The one-dimensional soft-Coulomb model of [H–Li–H]²⁺

Three electrons on a continuous line repel by w(r) = 1/√(r² + 1), in atomic units. Fixed nuclei of charges 1, 3 and 1 at x = −2.5, 0 and 2.5 attract each with v(x) = −1/√((x + 2.5)² + 1) − 3/√(x² + 1) − 1/√((x − 2.5)² + 1). E is the lowest doublet, and E′ the lowest quartet. Nuclear repulsion is not included.

Bounds, including those on v and orbital energies, are rounded outwards (lower ones down, upper ones up). Gaps come from the printed numbers.

Cutting the line at ±10 with Neumann conditions can only lower E, and v ≥ −0.511 outside. With one, two or three electrons out there, their repulsion dropped and the rest bounded as below, the energy is at least −5.498 − 0.511 = −6.009, −3.125 − 2 × 0.511 = −4.147 or −3 × 0.511 = −1.533. So a lower bound for |x| < 10 holds on the whole line, up to −6.009.

At the nuclei, v(0) = −1/√7.25 − 3 − 1/√7.25 = −3.743 and v(2.5) = −1/√26 − 3/√7.25 − 1 = −2.310. Inside the cuts, orbitals 1 to 5 have energies of at least −3.125, −2.300, −1.890, −1.466, −1.091. Dropping w gives E ≥ −2 × 3.125 − 2.300 = −8.550.

A preliminary trial state gives E ≤ −6.8. Bazley's inequality w ≥ P[P(w + c)⁻¹P]⁻¹P − c holds for any projection P and shift c > 0. If P keeps the orbital products with energy under the cutoff −6.8 + 3c, all others stay at or above −6.8, and a finite matrix gives the bound. Projected singly, the pairs in the orbitals (1,1,2), even or odd under exchange, would trade means for harmonic means:
pair | number | ⟨w⟩ | 1/⟨1/(w + 0.2)⟩ − 0.2
(1,1) even | 1 | 0.777 | 0.732
(1,2) odd | 1.5 | 0.588 − 0.090 ≈ 0.498 | 0.461
(1,2) even | 0.5 | 0.588 + 0.090 ≈ 0.678 | 0.615
First order is about −8.550 + 0.777 + 1.5 × 0.498 + 0.5 × 0.678 ≈ −6.687. The cutoff −6.2 keeps 23 doublets and gives −6.825. The best trial state's main configurations in the first eight orbitals have these uncertified weights.
orbitals | energy | in that matrix's lowest state | in the best trial state
(1,1,2) | −2 × 3.125 − 2.300 = −8.550 | 0.8732 | 0.8649
(1,1,4) | −2 × 3.125 − 1.466 = −7.716 | 0.0820 | 0.0854
(1,2,3) | −3.125 − 2.300 − 1.890 = −7.315 | 0.0443 | 0.0475
(2,2,4) | −2 × 2.300 − 1.466 = −6.066 | left out | 0.0007
(1,2,5) | −3.125 − 2.300 − 1.091 = −6.516 | 0.0003 | 0.0003
(1,3,4) | −3.125 − 1.890 − 1.466 = −6.481 | 0.0002 | 0.0003
(2,3,3) | −2.300 − 2 × 1.890 = −6.080 | left out | 0.0002
all others | – | under 0.0005 | 0.0007

Rayleigh–Ritz with walls at ±10 gives upper bounds, and gaps are relative to w's effect, 1.74.
c | cutoff | Neumann states | lower | upper | gap | time
0.2 | −6.2 | 23 | −6.825 | −6.805 | 1.1% | 80 ms
0.5 | −5.3 | 60 | −6.8139 | −6.8073 | 0.38% | 0.14 s
1 | −3.8 | 220 | −6.8103 | −6.8087 | 0.092% | 0.22 s
2 | −0.8 | 1053 | −6.80928 | −6.80906 | 0.013% | 1.5 s
So −6.80928 ≤ E ≤ −6.80906. Removing electrons in turn (the least spin is lowest, by Lieb–Mattis) leaves [H–Li–H]³⁺ in [−5.49714, −5.49713], costing 1.31192 to 1.31215, then [H–Li–H]⁴⁺ in [−3.12492, −3.12491], costing 2.37221 to 2.37223.

The same method encloses the other state.
state | bound without w (inside the cuts) | main orbitals and weight | lower | upper | minus E
lowest quartet | −7.315 | (1,2,3), 91% | −6.109909 | −6.109874 | [0.699151, 0.699406]

Moving the three nuclei gives:
spacings | nuclear repulsion | that plus E | E′ − E
1.5, 1.5 | 6w(1.5) + w(3) = 3.6444 | [−4.06632, −4.06560] | [1.07784, 1.07887]
2, 2 | 6w(2) + w(4) = 2.9258 | [−4.30203, −4.30143] | [0.85489, 0.85573]
2.5, 2.5 | 6w(2.5) + w(5) = 2.4244602 | [−4.38482, −4.38459] | [0.699151, 0.699406]
3, 3 | 6w(3) + w(6) = 2.0618 | [−4.4064, −4.4049] | [0.60816, 0.60996]
4, 4 | 6w(4) + w(8) = 1.5792 | [−4.4045, −4.4029] | [0.56244, 0.56413]
So along this path the total has a local minimum between (2.5, 2.5) and (4, 4).